Three-index conditions on a few orbitals: methylenephosphorane (H₃PCH₂) with C–H at 1.6 Å, (8e, 8o)

The model geometry is Cs, with these bond lengths in Å: C–P 1.67; P–H1, P–H2 1.41; P–H3 1.45; C–H4, C–H5 1.09. Angles: H3–P–C 130°, H1–P–C 113°, H4–C–P 118°. Dihedrals: H3–P–C–H4 76°, H1–P–C–H4 −45°, H2–P–C–H4 −163°. From there C–H4 and C–H5 are set to 1.6 Å, the pieces moving rigidly. H is the Coulomb Hamiltonian of 8 electrons in the 8 natural orbitals of a ¹A′ CASSCF/cc-pVDZ solution, with 9 inner orbitals (8 a′, 1 a″) kept full. This finite model is defined by its integrals in double precision, and its lower bounds say nothing about the continuum.

Orbitals (Cs labels; main atomic weights):
1 (a′): σ(P–H1, P–H2); H1/H2 1s 46%, P 3p 26%
2 (a″): σ(P–H1, P–H2); H1/H2 1s 51%, P 3p 46%
3 (a′): σ(C–H); H4/H5 1s 43%, C 2p 34%
4 (a″): σ(C–H); H4/H5 1s 52%, C 2p 45%
5 (a′): σ*(C–H); H4/H5 1s 55%, C 2s 22%
6 (a″): σ*(C–H); C 2p 48%, H4/H5 1s 47%
7 (a′): σ*(P–H1, P–H2); H1/H2 1s 48%, P 3s 24%
8 (a″): σ*(P–H1, P–H2); P 3p 47%, H1/H2 1s 42%

The determinant Φ with occupations |22220000⟩ lies at −381.2483 hartree. E is H's lowest singlet eigenvalue, in millihartree (mEh) from there, and −E will be called the correlation energy. On which orbitals must T1 and T2′ be imposed to mend the DQG lower bound?

Energy bounds are rounded outwards (lower ones down, upper ones up). The gaps and percentages that follow come from the printed numbers.

⟨H⟩ is linear in the one- and two-electron density matrices (the moments), so its minimum under conditions that every state obeys is a lower bound, here certified in interval arithmetic. The minimizing moments are called the optimum. With annihilators a, occupations n = a†a and their total N, ⟨B†B⟩ ≥ 0 for any linear combination B of monomials aa (D), a†a† (Q) or a†a (G). For aaa (T1) or a†aa (T2), the three-electron terms cancel in ⟨B†B + BB†⟩ ≥ 0. T2′ is ⟨B†B + CC†⟩ ≥ 0, where C is of type a†aa and B adds single annihilators to it. The moments are spin-invariant, and obey the sum rules ⟨X(N − 8)⟩ = ⟨XS_z⟩ = 0 for X = 1 or a†a.

Full CI (900 ¹A′ functions) gives a state Ψ with the leading weights |22220000⟩ 0.903, |22111100⟩ 0.033, |22022000⟩ 0.016, |22200200⟩ 0.013, |22202000⟩ 0.010, |11220011⟩ 0.0070 and occupations 1.982, 1.978, 1.926, 1.914, 0.091, 0.070, 0.021, 0.018. Ψ proves E ≤ −99.3231 and is numerically exact, so a lower bound's gap to that is its own slack. DQG gives E ≥ −104.99 in 0.2 s, a gap of 5.6669 mEh, or 5.7% of the correlation energy.

Restricted to k orbitals, T1 and T2′ are matrices with one row for each operator, or k(2k² − k + 1) spin-adapted rows. The DQG optimum, with (uncertified) occupations 1.980, 1.977, 1.919, 1.912, 0.093, 0.076, 0.022, 0.021, violates them by over 10⁻⁵ on 2 of the 28 pairs, 31 of the 56 triples and 66 of the 70 quadruples of orbitals. An eigenvalue is the least value of a condition's mean square over B with coefficients of norm 1. Each line below adds the conditions on one of the most violated sets to DQG, or on all sets of a size at once, as separate matrices.
orbitals | rows | lowest eigenvalue | E ≥ | DQG gap closed
{5,6} | 14 | −0.00037 | −104.99 | 0%
{7,8} | 14 | −0.00026 | −104.98 | 0.2%
{3,4,6} | 48 | −0.0042 | −104.80 | 3.4%
{3,5,6} | 48 | −0.0037 | −104.81 | 3.2%
{4,5,6} | 48 | −0.0025 | −104.87 | 2.1%
{3,4,5,6} | 116 | −0.0074 | −104.36 | 11%
{3,4,6,7} | 116 | −0.0056 | −104.70 | 5.1%
{2,3,5,6} | 116 | −0.0052 | −104.75 | 4.2%
{1,3,5,6} | 116 | −0.0050 | −104.78 | 3.7%
all pairs | 392 | – | −104.98 | 0.2%
all triples | 2688 | – | −104.55 | 7.8%
all quadruples | 8120 | – | −103.36 | 29%

Now grow the best of those quadruples, 3, 4 [σ(C–H)] and 5, 6 [σ*(C–H)], by adding each time the orbital that exposes the lowest eigenvalue. The DQG optimum violates T1 on the set. Take B₁ = a₅↓a₅↑a₄↑ and B₂ = a₆↓a₆↑a₄↑ (braces are anticommutators).
rounded mean of | Ψ | DQG
{B₁†, B₁} = n₄↑n₅↑n₅↓ + (1−n₄↑)(1−n₅↑)(1−n₅↓) = 1 − n₄↑ − n₅↑ − n₅↓ + n₄↑n₅↑ + n₄↑n₅↓ + n₅↑n₅↓ | 0.0298 | 0.0310
{B₂†, B₂} = n₄↑n₆↑n₆↓ + (1−n₄↑)(1−n₆↑)(1−n₆↓) | 0.0135 | 0.0079
{B₁†, B₂} = [n₄↑ + (1−n₄↑)]a†₅↑a†₅↓a₆↓a₆↑ = a†₅↑a†₅↓a₆↓a₆↑ | 0.0178 | 0.0182
In the last column the cross term's size exceeds the Cauchy–Schwarz limit √(0.0310×0.0079) = 0.0156. For B = B₁ − 2B₂, ⟨B†B + BB†⟩ = 0.0310 + 4×0.0079 − 4×0.0182 = −0.0102, against 0.0126 in Ψ.
The DQG optimum violates T2′ on the set. Take B₁ = a†₄↓a₆↓a₃↑ and B₂ = a†₃↓a₆↓a₄↑.
rounded mean of | Ψ | DQG
{B₁†, B₁} = n₃↑(1−n₄↓)n₆↓ + (1−n₃↑)n₄↓(1−n₆↓) = n₄↓ − n₃↑n₄↓ + n₃↑n₆↓ − n₄↓n₆↓ | 0.0302 | 0.0335
{B₂†, B₂} = (1−n₃↓)n₄↑n₆↓ + n₃↓(1−n₄↑)(1−n₆↓) | 0.0138 | 0.0076
{B₁†, B₂} = −[n₆↓ + (1−n₆↓)]a†₃↑a†₃↓a₄↓a₄↑ = −a†₃↑a†₃↓a₄↓a₄↑ | −0.0184 | −0.0190
In the last column the cross term's size exceeds the Cauchy–Schwarz limit √(0.0335×0.0076) = 0.0160. For B = B₁ + 2B₂, ⟨B†B + BB†⟩ = 0.0335 + 4×0.0076 − 4×0.0190 = −0.0121, against 0.0118 in Ψ. With 116 rows on {3,4,5,6} (0.2 s), E ≥ −104.36: 11% of the DQG gap is closed.

Adding orbital 1, 2, 7 or 8 would expose an eigenvalue of −0.0080, −0.0067, −0.0069 or −0.0055, so 1 [σ(P–H1, P–H2)] is next. The previous optimum violates T1 on the enlarged set. Take B₁ = a₆↑a₅↑a₁↑ and B₂ = a₆↑a₅↑a₃↑.
rounded mean of | Ψ | optimum
{B₁†, B₁} = n₁↑n₅↑n₆↑ + (1−n₁↑)(1−n₅↑)(1−n₆↑) = 1 − n₁↑ − n₅↑ − n₆↑ + n₁↑n₅↑ + n₁↑n₆↑ + n₅↑n₆↑ | 0.0094 | 0.0015
{B₂†, B₂} = n₃↑n₅↑n₆↑ + (1−n₃↑)(1−n₅↑)(1−n₆↑) | 0.0004 | 0.0003
{B₁†, B₂} = [n₅↑n₆↑ − (1−n₅↑)(1−n₆↑)]a†₁↑a₃↑ = −(1 − n₅↑ − n₆↑)a†₁↑a₃↑ | −0.0014 | −0.0018
In the last column the cross term's size exceeds the Cauchy–Schwarz limit √(0.0015×0.0003) = 0.0007. For B = B₁ + B₂, ⟨B†B + BB†⟩ = 0.0015 + 0.0003 − 2×0.0018 = −0.0018, against 0.0070 in Ψ.
The previous optimum violates T2′ on the enlarged set. Take B₁ = a†₁↓a₆↓a₆↑, B₂ = a†₁↓a₅↓a₅↑ and B₃ = a†₁↓a₃↓a₃↑.
rounded mean of | Ψ | optimum
{B₁†, B₁} = (1−n₁↓)n₆↑n₆↓ + n₁↓(1−n₆↑)(1−n₆↓) = n₁↓ − n₁↓n₆↑ − n₁↓n₆↓ + n₆↑n₆↓ | 0.9399 | 0.9480
{B₂†, B₂} = (1−n₁↓)n₅↑n₅↓ + n₁↓(1−n₅↑)(1−n₅↓) | 0.9293 | 0.9373
{B₃†, B₃} = (1−n₁↓)n₃↑n₃↓ + n₁↓(1−n₃↑)(1−n₃↓) | 0.0279 | 0.0179
{B₁†, B₂} = [(1−n₁↓) + n₁↓]a†₆↑a†₆↓a₅↓a₅↑ = a†₆↑a†₆↓a₅↓a₅↑ | 0.0178 | 0.0182
{B₁†, B₃} = [(1−n₁↓) + n₁↓]a†₆↑a†₆↓a₃↓a₃↑ = a†₆↑a†₆↓a₃↓a₃↑ | −0.0490 | −0.0490
{B₂†, B₃} = [(1−n₁↓) + n₁↓]a†₅↑a†₅↓a₃↓a₃↑ = a†₅↑a†₅↓a₃↓a₃↑ | −0.1257 | −0.1313
For B = B₁ + 2B₂ + 13B₃, the last column gives ⟨B†B + BB†⟩ = 0.9480 + 4×0.9373 + 169×0.0179 + 4×0.0182 − 26×0.0490 − 52×0.1313 = −0.3065, against 1.6330 in Ψ. With 230 rows on {1,3,4,5,6} (0.3 s), E ≥ −104.00: 17% of the DQG gap is closed.

Adding orbital 2, 7 or 8 would expose an eigenvalue of −0.0090, −0.0066 or −0.0043, so 2 [σ(P–H1, P–H2)] is next. The previous optimum violates T1 on the enlarged set. Take B₁ = a₆↑a₅↑a₂↓ and B₂ = a₆↑a₅↑a₄↓.
rounded mean of | Ψ | optimum
{B₁†, B₁} = n₂↓n₅↑n₆↑ + (1−n₂↓)(1−n₅↑)(1−n₆↑) = 1 − n₂↓ − n₅↑ − n₆↑ + n₂↓n₅↑ + n₂↓n₆↑ + n₅↑n₆↑ | 0.0111 | 0.0011
{B₂†, B₂} = n₄↓n₅↑n₆↑ + (1−n₄↓)(1−n₅↑)(1−n₆↑) | 0.0009 | 0.0005
{B₁†, B₂} = [n₅↑n₆↑ − (1−n₅↑)(1−n₆↑)]a†₂↓a₄↓ = −(1 − n₅↑ − n₆↑)a†₂↓a₄↓ | 0.0015 | 0.0029
In the last column the cross term's size exceeds the Cauchy–Schwarz limit √(0.0011×0.0005) = 0.0007. For B = B₁ − B₂, ⟨B†B + BB†⟩ = 0.0011 + 0.0005 − 2×0.0029 = −0.0042, against 0.0090 in Ψ.
The previous optimum violates T2′ on the enlarged set. Take B₁ = a†₂↓a₄↑a₃↑ and B₂ = a†₄↓a₄↑a₃↑.
rounded mean of | Ψ | optimum
{B₁†, B₁} = (1−n₂↓)n₃↑n₄↑ + n₂↓(1−n₃↑)(1−n₄↑) = n₂↓ − n₂↓n₃↑ − n₂↓n₄↑ + n₃↑n₄↑ | 0.0114 | 0.0014
{B₂†, B₂} = n₃↑n₄↑(1−n₄↓) + (1−n₃↑)(1−n₄↑)n₄↓ | 0.0010 | 0.0007
{B₁†, B₂} = −[n₃↑n₄↑ − (1−n₃↑)(1−n₄↑)]a†₄↓a₂↓ = (1 − n₃↑ − n₄↑)a†₄↓a₂↓ | 0.0016 | 0.0028
In the last column the cross term's size exceeds the Cauchy–Schwarz limit √(0.0014×0.0007) = 0.0010. For B = B₁ − B₂, ⟨B†B + BB†⟩ = 0.0014 + 0.0007 − 2×0.0028 = −0.0035, against 0.0092 in Ψ. With 402 rows on {1,2,3,4,5,6} (0.6 s), E ≥ −103.27: 30% of the DQG gap is closed.

Adding orbital 7 or 8 would expose an eigenvalue of −0.0054 or −0.0035, so 7 [σ*(P–H1, P–H2)] is next. With 644 rows on {1,2,3,4,5,6,7} (1.4 s), E ≥ −101.97: 53% of the DQG gap is closed.

Orbital 8 [σ*(P–H1, P–H2)] comes last. With 968 rows on {1,2,3,4,5,6,7,8} (3.7 s), E ≥ −99.4434: 98% of the DQG gap is closed, and 0.1203 mEh (0.12% of the correlation energy) is left.

Leaving one orbital out loses part of the full gain, from DQG to T1 and T2′ on all orbitals:
orbital | occupation in Ψ | E ≥ | share of the full gain lost
1 [σ(P–H1, P–H2)] | 1.982 | −101.71 | 41%
2 [σ(P–H1, P–H2)] | 1.978 | −101.43 | 36%
3 [σ(C–H)] | 1.926 | −102.31 | 52%
4 [σ(C–H)] | 1.914 | −102.15 | 49%
5 [σ*(C–H)] | 0.091 | −102.04 | 47%
6 [σ*(C–H)] | 0.070 | −101.99 | 46%
7 [σ*(P–H1, P–H2)] | 0.021 | −101.83 | 43%
8 [σ*(P–H1, P–H2)] | 0.018 | −101.97 | 46%

So 7 of the 8 orbitals, with 67% of the rows, bring 54% of what all 8 gain.